Quenched free energy of a disordered Ising ladder

Ising spins ± sit on an infinite two-leg ladder. A step adds a rung, with weight u if its spins are equal or v if not, times x and y for equal spins along the first and second leg. Steps are independently of type A with (u, v) = (1, 3) or B with (u, v) = (3, 1), with probabilities 2/3 and 1/3, and x = 2 and y = 3 throughout. Bound γ = lim ⟨ln Z⟩/N = −βf per step.

Bounds are rounded outwards (lower ones down, upper ones up), as are the least and greatest ratios below. Gaps come from the printed numbers.

The state is the last rung, parallel or opposite. From the old state (row) to the new (column), the transfer matrices are A = [7 15; 5 21] and B = [21 5; 15 7].

By Jensen, averaging Z itself bounds γ from above: (2/3)A + (1/3)B = [35 35; 25 49]/3 has the characteristic polynomial 3λ² − 84λ + 280 and top eigenvalue (42 + 2√231)/3 ≈ 24.1325, so γ ≤ 3.1836. Multiplying each type's matrix by some c > 0 only adds ⟨ln c⟩ to γ, but can improve this annealed bound (Morita). Annealing shifts the types' frequencies to 0.681 and 0.319, and c = (14, 15) counters that. It gives [511 495; 365 693]/3, with eigenvalue (602 + 2√47239)/3 ≈ 345.5636, and subtracting (2/3) ln 14 + (1/3) ln 15 leaves γ ≤ 3.1832. Such weights on runs of 2, 3 and 4 steps give 3.182432, 3.1824210 and 3.1824209. From below, ln Z is convex in the entries' logarithms, so each entry may be replaced by its geometric mean: [10.0957 10.4004; 7.21125 14.5606] has eigenvalue 21.2715, and γ ≥ 3.0573.

End the product of matrices with the column e = (1, 1), which doesn't change γ. A step M after the k steps W multiplies Z by a weighted mean of the ratios of WMe's components to We's, whatever came earlier. So the mean logarithms of the least and greatest ratio bound γ.
k = 0: Ae = (22, 26): 22 to 26; Be = (26, 22): 22 to 26. So ln 22 ≤ γ ≤ ln 26, or 3.091 ≤ γ ≤ 3.259.
k = 1: AAe = (544, 656): 272/11 to 328/13; ABe = (512, 592): 296/13 to 256/11; BAe = (592, 512): 296/13 to 256/11; BBe = (656, 544): 272/11 to 328/13. So (5/9) ln(272/11) + (4/9) ln(296/13) ≤ γ ≤ (5/9) ln(328/13) + (4/9) ln(256/11), or 3.171 ≤ γ ≤ 3.193.
k = 2: AAAe = (13648, 16496): 853/34 to 1031/41; AABe = (12464, 14992): 937/41 to 779/34; ABAe = (11824, 13712): 739/32 to 857/37; ABBe = (12752, 14704): 919/37 to 797/32; BAAe = (14704, 12752): 919/37 to 797/32; BABe = (13712, 11824): 739/32 to 857/37; BBAe = (14992, 12464): 937/41 to 779/34; BBBe = (16496, 13648): 853/34 to 1031/41. So 3.1810 ≤ γ ≤ 3.1837.
k = 3: AAAAe = (342976, 414656): 25.130 to 25.137; AAABe = (312128, 377152): 22.863 to 22.870; AABAe = (288448, 347072): 23.142 to 23.151; AABBe = (309824, 372544): 24.849 to 24.858; ABAAe = (294208, 341312): 24.882 to 24.892; ABABe = (273344, 316864): 23.108 to 23.118; ABBAe = (291904, 336704): 22.890 to 22.899; ABBBe = (320192, 369088): 25.101 to 25.110; BAAAe = (369088, 320192): 25.101 to 25.110; BAABe = (336704, 291904): 22.890 to 22.899; BABAe = (316864, 273344): 23.108 to 23.118; BABBe = (341312, 294208): 24.882 to 24.892; BBAAe = (372544, 309824): 24.849 to 24.858; BBABe = (347072, 288448): 23.142 to 23.151; BBBAe = (377152, 312128): 22.863 to 22.870; BBBBe = (414656, 342976): 25.130 to 25.137. The unrounded ratios give 3.18224 ≤ γ ≤ 3.18258.

Gaps are relative to the plain annealed bound's excess over the last row's midpoint, 0.0012.
k | sequences | γ ≥ | γ ≤ | gap | time
3 | 16 | 3.18224 | 3.18258 | 28% | <0.01 s
4 | 32 | 3.182399 | 3.182440 | 3.4% | <0.01 s
5 | 64 | 3.1824181 | 3.1824232 | 0.43% | <0.01 s
6 | 128 | 3.18242049 | 3.18242113 | 0.053% | <0.01 s

The periodic chain ABA = [3304 8520; 3800 9912] grows at 3.1623 per step, below γ. Long pure stretches, with eigenvalues 14 + 2√31 and 14 + 2√31, give 3.2243, above γ.